Bosons with pair hopping on the body-centred cubic lattice at filling 1

Each site of the infinite body-centred cubic lattice holds any number of bosons, n = b†b. A site has 8 neighbours.
H = −Σ_⟨ij⟩ K_ij + Σ u_i, with K_ij = b_i†b_j + (1/3)b_i†²b_j² + h.c. and u = 8n(n − 1).
Bound e, the lowest energy per site at mean density ⟨n⟩ = 1.

Bounds and percentage ranges are rounded outwards (lower ends down, upper ends up), and the tail's coefficients down. Gaps and other percentages come from the printed numbers.

Anderson's bound writes H as a sum of overlapping cluster Hamiltonians h, each at least its lowest level. Single bonds need no chemical potential here. Each h conserves N = Σ n, so small N can be diagonalized (levels at or near the minimum are rounded down, to certified floors). For the tail of large N, h is bounded by a sum of one-site floors, since K_ij ≤ κ_i + κ_j with κ = (2/3)n + (1/3)n².
A bond has h = −K₁₂ + (1/8)(u₁ + u₂). On |1, 1⟩, |2, 0⟩ (symmetrized) it is [0, −2; −2, 4/3]. For N = 0…3 the lowest levels are 0, −1, −1.4416, −1.163. For whole n the floor is (2/3)n² − (5/3)n ≥ 0.6n − 28/15 on each end, so h ≥ 0.6N − 56/15, which is at least −1.3334 from N = 4 on. So e ≥ 4 × (−1.4416) ≥ −5.767.

For the star of bonds around a site, let h be 0.54u − 0.55n at the centre, plus the mean of 0.46u + 0.38n − 4K over its 8 neighbours. For N = 0…12 the lowest levels are 0, −1.697, −2.49, −3.091, −3.566, −3.939, −4.217, −4.404, −4.4995, −4.5004, −4.405, −4.211, −3.92, and none is below −3.534 from there to N = 20. For whole n the floor is (224/75)n² − 7.5367n ≥ 0.7n − 5.2501 on the centre and (22/75)n² − (179/240)n ≥ 0.7n − 1.7184 on each of 8 tips, so h ≥ 0.7N − 18.9973, which is at least −4.2973 from N = 21 on. The stars add up to H with u replaced by u − 0.17n, so e ≥ 0.17 − 4.5004 ≥ −4.331.

Trial states bound e from above. The best Gutzwiller product of one-site states that was found has probabilities P(0), P(1), … ≈ 0.249, 0.538, 0.182, 0.028, 0.003, <0.001, … with |⟨b⟩| = 0.95. From its unrounded amplitudes, on-site energy 4.585 and hopping −8.544 give e ≤ −3.959. Products of clusters of 2 sites, holding 1/8 of the bonds, give −3.967. Those of 4 sites, holding 1/4 of the bonds, give −3.976.

In the table, a cluster's bonds first have equal weights within a class, each with its share of its ends. Then each u, n and bond gets its own weight. The chemical potential is optimized for every entry. Sectors up to the listed N are certified one by one, on symmetric states, which hold the lowest level by Perron–Frobenius. Gaps from the reweighted bounds to −3.976 are relative to T = 8.53, the size of the hopping energy in the cluster product.
clusters | sites | N ≤ | states in the largest sector | e ≥ (equal) | e ≥ (reweighted) | gap | seconds
bonds | 2 | 24 | 13 | −5.767 | −5.767 | 21% | 0.06
4-rings | 4, 4 | 8 | 29 | −4.862 | −4.862 | 10% | 0.09
stars | 9 | 21 | 2624 | −4.336 | −4.331 | 4.2% | 1

Once averaged over the lattice's symmetries, a state has the same ⟨n⟩, ⟨u⟩ and ⟨K⟩ throughout each class, and reweighting exploits that. The optimum of the equally weighted stars has these uncertified averages:
part | averages | its best share of the class's u or K
α: 1 site of degree 8 | ⟨n⟩ = 1.00, ⟨u⟩ = 4.35 | 0.54
β: 8 sites of degree 1 | ⟨n⟩ = 1.00, ⟨u⟩ = 4.06 | 0.46
8 bonds α–β | ⟨K⟩ = 2.14 | 1.00
After reweighting, ⟨u⟩ = 4.22 on sites and ⟨K⟩ = 2.14 on bonds. Leaving the weights of n or of u unoptimized gives −4.332 or −4.336. With all weights free, also making equivalent sites agree on every P(n) up to n = 4 adds nothing visible. At the reweighted optimum (−4.331) the 9-site cluster has N = 9, and P(n) ≈ 0.235, 0.557, 0.183, 0.023, 0.002, <0.001, … on a site of degree 8, against 0.247, 0.539, 0.183, 0.028, 0.003, <0.001, … in the cluster product. Thus −4.331 ≤ e ≤ −3.976, and the Gutzwiller bound is too high by 0.19% to 4.4% of T.

With the hopping scaled by s, using reweighted stars:
s | e ≥ | Gutzwiller e ≤ | its largest |⟨b⟩|
1/4 | −0.097 | 0.000 | 0
1/2 | −0.748 | −0.417 | 0.74
3/4 | −2.318 | −1.959 | 0.90
5/4 | −6.552 | −6.188 | 0.98
As e is concave in s, the true hopping energy at s = 1 is at least (−6.552 + 3.976)/0.25 = −10.304 and at most (−3.976 + 2.318)/0.25 = −6.632.